A sum of squares for a multi-spin Ising model in a transverse field on an infinite ladder with crossed diagonals

Each site has a spin ½ with Pauli matrices X, Y, Z, and a string is a product of these. H is the sum of h over all shifts of the site numbers by multiples of 2. Enclose the ground-state energy per cell, e₀, for
  (a) h = −3Z₁Z₂Z₃ − 3Z₁Z₂Z₄ − 3Z₁Z₃Z₄ − 3Z₂Z₃Z₄ − 2X₁ − 2X₂
  (b) h = −2Z₁Z₂Z₃ − 2Z₁Z₂Z₄ − 2Z₁Z₃Z₄ − 2Z₂Z₃Z₄ − X₁ − X₂
  (c) h = 3Z₁Z₂Z₃ + 4Z₁Z₂Z₄ + 3Z₁Z₃Z₄ + 3Z₂Z₃Z₄ − X₁ − 3X₂

Bounds are rounded outwards (lower ones down, upper ones up). Unless stated otherwise, percentages come from the rounded numbers as printed.

(a) Giving each term its own lowest eigenvalue, e₀ ≥ −16. The aim is to write the energy as a constant plus squares A†A, whose means cannot be negative. H is unchanged by shifts. Average the ground state over them, and write ≃ between operators that then have equal means. In A†A, two strings with real coefficients leave a cross term only if they commute, and a relative factor i reverses that. Take
  A₁ = 6 − 3Z₁Z₂Z₄ − 3Z₂Z₃Z₄ − 2X₂
    A₁² = 58 − 36Z₁Z₂Z₄ − 36Z₂Z₃Z₄ − 24X₂ + 18Z₁Z₃
  A₂ = 9 − 6Z₁Z₃Z₄ − 2X₃ − 3Z₁Z₃
    A₂² = 130 − 108Z₁Z₃Z₄ − 36X₃ − 54Z₁Z₃ + 36Z₄ ≃ 130 − 108Z₁Z₃Z₄ − 36X₁ − 54Z₁Z₃ + 36Z₂
  A₃ = 3 − 3Z₁Z₂Z₃ + iY₁Z₂Z₃
    A₃†A₃ = 19 − 18Z₁Z₂Z₃ − 6X₁
Let W = 3A₁² + A₂² + 6A₃†A₃, and compare it with the energy term by term:
operator | coefficient in W | in 36h
Z₁Z₂Z₃ | 6·(−18) = −108 | −108
Z₁Z₂Z₄ | 3·(−36) = −108 | −108
Z₁Z₃Z₄ | −108 | −108
Z₂Z₃Z₄ | 3·(−36) = −108 | −108
X₁ | −36 + 6·(−6) = −72 | −72
X₂ | 3·(−24) = −72 | −72
Z₁Z₃ | 3·18 − 54 = 0 | 0
Z₂ | 36 | 0
1 | 3·58 + 130 + 6·19 = 418 | 0
So 36h ≃ W − 418 − 36Z₂. As ⟨W⟩ ≥ 0 and no string's mean exceeds 1 in size, e₀ ≥ (−418 − 36)/36 = −227/18 ≥ −12.6112.

For an upper bound, take the uniform mixture with Z₁Z₂Z₃ = Z₁Z₂Z₄ = 1, repeated every two sites. Only products of the fixed strings have nonzero means, so ⟨Z₁Z₃Z₄⟩ = ⟨Z₂Z₃Z₄⟩ = 1, ⟨X₁⟩ = ⟨X₂⟩ = 0. This gives ⟨h⟩ = −3 − 3 − 3 − 3 = −12.

Hence −12.6112 ≤ e₀ ≤ −12, a gap of 5.1% of the trial energy's depth below the spectrum's mean (at 0). A ring of 12 sites gives −12.224 (uncertified). Of the unrounded lower bound's slack in that ring, in shares rounded to add up, the squares in turn hold 52%, 17%, 29%, and the leftover terms 2%.

(b) Term by term, e₀ ≥ −10. Average as before. Take
  A₁ = 6 − 3Z₁Z₂Z₄ − 3Z₄Z₅Z₆ − X₄
    A₁² = 55 − 36Z₁Z₂Z₄ − 36Z₄Z₅Z₆ − 12X₄ + 18Z₁Z₂Z₅Z₆ ≃ 55 − 36Z₁Z₂Z₄ − 36Z₂Z₃Z₄ − 12X₂ + 18Z₁Z₂Z₅Z₆
  A₂ = 2 − 4Z₁Z₂Z₃ + iZ₁Z₂Y₃ + 2Z₁Z₂Z₅Z₆
    A₂†A₂ = 25 − 16Z₁Z₂Z₃ + 8Z₁Z₂Z₅Z₆ − 8X₃ − 16Z₃Z₅Z₆ ≃ 25 − 16Z₁Z₂Z₃ + 8Z₁Z₂Z₅Z₆ − 8X₁ − 16Z₁Z₃Z₄
  A₃ = 6Z₁Z₂Z₃ − 6Z₃Z₅Z₆ + iZ₃Z₅Y₆
    A₃†A₃ = 73 − 72Z₁Z₂Z₅Z₆ − 12X₆ ≃ 73 − 72Z₁Z₂Z₅Z₆ − 12X₂
Let W = 4A₁² + 9A₂†A₂ + 2A₃†A₃:
operator | in W | in 72h
Z₁Z₂Z₃ | 9·(−16) = −144 | −144
Z₁Z₂Z₄ | 4·(−36) = −144 | −144
Z₁Z₃Z₄ | 9·(−16) = −144 | −144
Z₂Z₃Z₄ | 4·(−36) = −144 | −144
X₁ | 9·(−8) = −72 | −72
X₂ | 4·(−12) + 2·(−12) = −72 | −72
Z₁Z₂Z₅Z₆ | 4·18 + 9·8 + 2·(−72) = 0 | 0
1 | 4·55 + 9·25 + 2·73 = 591 | 0
So 72h ≃ W − 591. As ⟨W⟩ ≥ 0, e₀ ≥ −197/24 ≥ −8.2084.

For an upper bound, take the uniform mixture with Z₁Z₂Z₃ = Z₁Z₂Z₄ = 1, repeated every two sites. Then ⟨Z₁Z₃Z₄⟩ = ⟨Z₂Z₃Z₄⟩ = 1, ⟨X₁⟩ = ⟨X₂⟩ = 0. This gives ⟨h⟩ = −2 − 2 − 2 − 2 = −8.

Hence −8.2084 ≤ e₀ ≤ −8, a gap of 2.6% of the trial energy's depth below the spectrum's mean (at 0). A ring of 12 sites gives −8.084. The squares hold 22%, 56%, 22%.

(c) Term by term, e₀ ≥ −17. Average as before. Take
  A₁ = 6 + 3Z₁Z₂Z₃ + 3Z₁Z₂Z₄ − X₁ + Z₁ − 2iY₂
    A₁†A₁ = 60 + 36Z₁Z₂Z₃ + 36Z₁Z₂Z₄ − 12X₁ + 12Z₁ + 18Z₃Z₄ + 6Z₂Z₃ − 12Z₁X₂Z₃ + 6Z₂Z₄ − 12Z₁X₂Z₄ ≃ 60 + 36Z₁Z₂Z₃ + 36Z₁Z₂Z₄ − 12X₁ + 12Z₁ + 18Z₁Z₂ + 6Z₂Z₃ − 12Z₁X₂Z₃ + 6Z₂Z₄ − 12Z₁X₂Z₄
  A₂ = 2 + Z₁Z₂Z₄ + Z₂Z₃Z₄ + Z₂ − Z₄
    A₂² = 8 + 4Z₁Z₂Z₄ + 4Z₂Z₃Z₄ + 4Z₂ − 4Z₄ + 2Z₁Z₃ + 2Z₁Z₄ − 2Z₁Z₂ + 2Z₃Z₄ − 2Z₂Z₃ − 2Z₂Z₄ ≃ 8 + 4Z₁Z₂Z₄ + 4Z₂Z₃Z₄ + 2Z₁Z₃ + 2Z₁Z₄ − 2Z₂Z₃ − 2Z₂Z₄
  A₃ = 6Z₃Z₄Z₅ − 2Z₅ + iY₄ − 3iZ₃Y₄Z₅ + iY₄Z₅Z₆ + 3Z₁Z₅ + Z₂Z₅
    A₃†A₃ = 61 − 24Z₃Z₄ + 12Z₃X₄Z₅ − 36X₄ + 12Z₃X₄Z₆ + 36Z₁Z₃Z₄ + 12Z₂Z₃Z₄ − 12Z₁ − 4Z₂ − 6Z₃Z₅ + 2Z₅Z₆ − 6Z₃Z₆ + 6Z₁Z₂ ≃ 61 − 16Z₁Z₂ + 12Z₁X₂Z₃ − 36X₂ + 12Z₁X₂Z₄ + 36Z₁Z₃Z₄ + 12Z₂Z₃Z₄ − 12Z₁ − 4Z₂ − 6Z₁Z₃ − 6Z₁Z₄
Let W = A₁†A₁ + 3A₂² + A₃†A₃:
operator | in W | in 12h
Z₁Z₂Z₃ | 36 | 36
Z₁Z₂Z₄ | 36 + 3·4 = 48 | 48
Z₁Z₃Z₄ | 36 | 36
Z₂Z₃Z₄ | 3·4 + 12 = 24 | 36
X₁ | −12 | −12
X₂ | −36 | −36
Z₁ | 12 − 12 = 0 | 0
Z₁Z₂ | 18 − 16 = 2 | 0
Z₂Z₃ | 6 + 3·(−2) = 0 | 0
Z₁X₂Z₃ | −12 + 12 = 0 | 0
Z₂Z₄ | 6 + 3·(−2) = 0 | 0
Z₁X₂Z₄ | −12 + 12 = 0 | 0
Z₁Z₃ | 3·2 − 6 = 0 | 0
Z₁Z₄ | 3·2 − 6 = 0 | 0
Z₂ | −4 | 0
1 | 60 + 3·8 + 61 = 145 | 0
So 12h ≃ W − 145 + 12Z₂Z₃Z₄ − 2Z₁Z₂ + 4Z₂. Thus e₀ ≥ (−145 − 12 − 2 − 4)/12 = −163/12 ≥ −13.5834.

For an upper bound, start from the uniform mixture with Z₁Z₂Z₃ = Z₁Z₂Z₄ = −1, repeated every two sites. With c = cos θ and s = sin θ, U = exp(iθG/2) has U†PU = cP + i·sPG if P anticommutes with G. Apply U, with all its repeats, for
  G = Z₁Y₂Z₃, c₁ = 40/41, s₁ = 9/41
Only products of the fixed strings have nonzero means in the starting state, so ⟨Z₁Z₂Z₃⟩ = ⟨Z₁Z₃Z₄⟩ = −c₁ = −40/41, ⟨Z₁Z₂Z₄⟩ = ⟨Z₂Z₃Z₄⟩ = −c₁² = −1600/1681, ⟨X₁⟩ = 0, ⟨X₂⟩ = s₁ = 9/41. This gives ⟨h⟩ = 3·(−40/41) + 4·(−1600/1681) + 3·(−40/41) + 3·(−1600/1681) − 3·(9/41) ≤ −13.1748.

Hence −13.5834 ≤ e₀ ≤ −13.1748, a gap of 3.1% of the trial energy's depth below the spectrum's mean (at 0). A ring of 12 sites gives −13.252. The squares hold 69%, 17%, 5%, and the leftover terms 9%.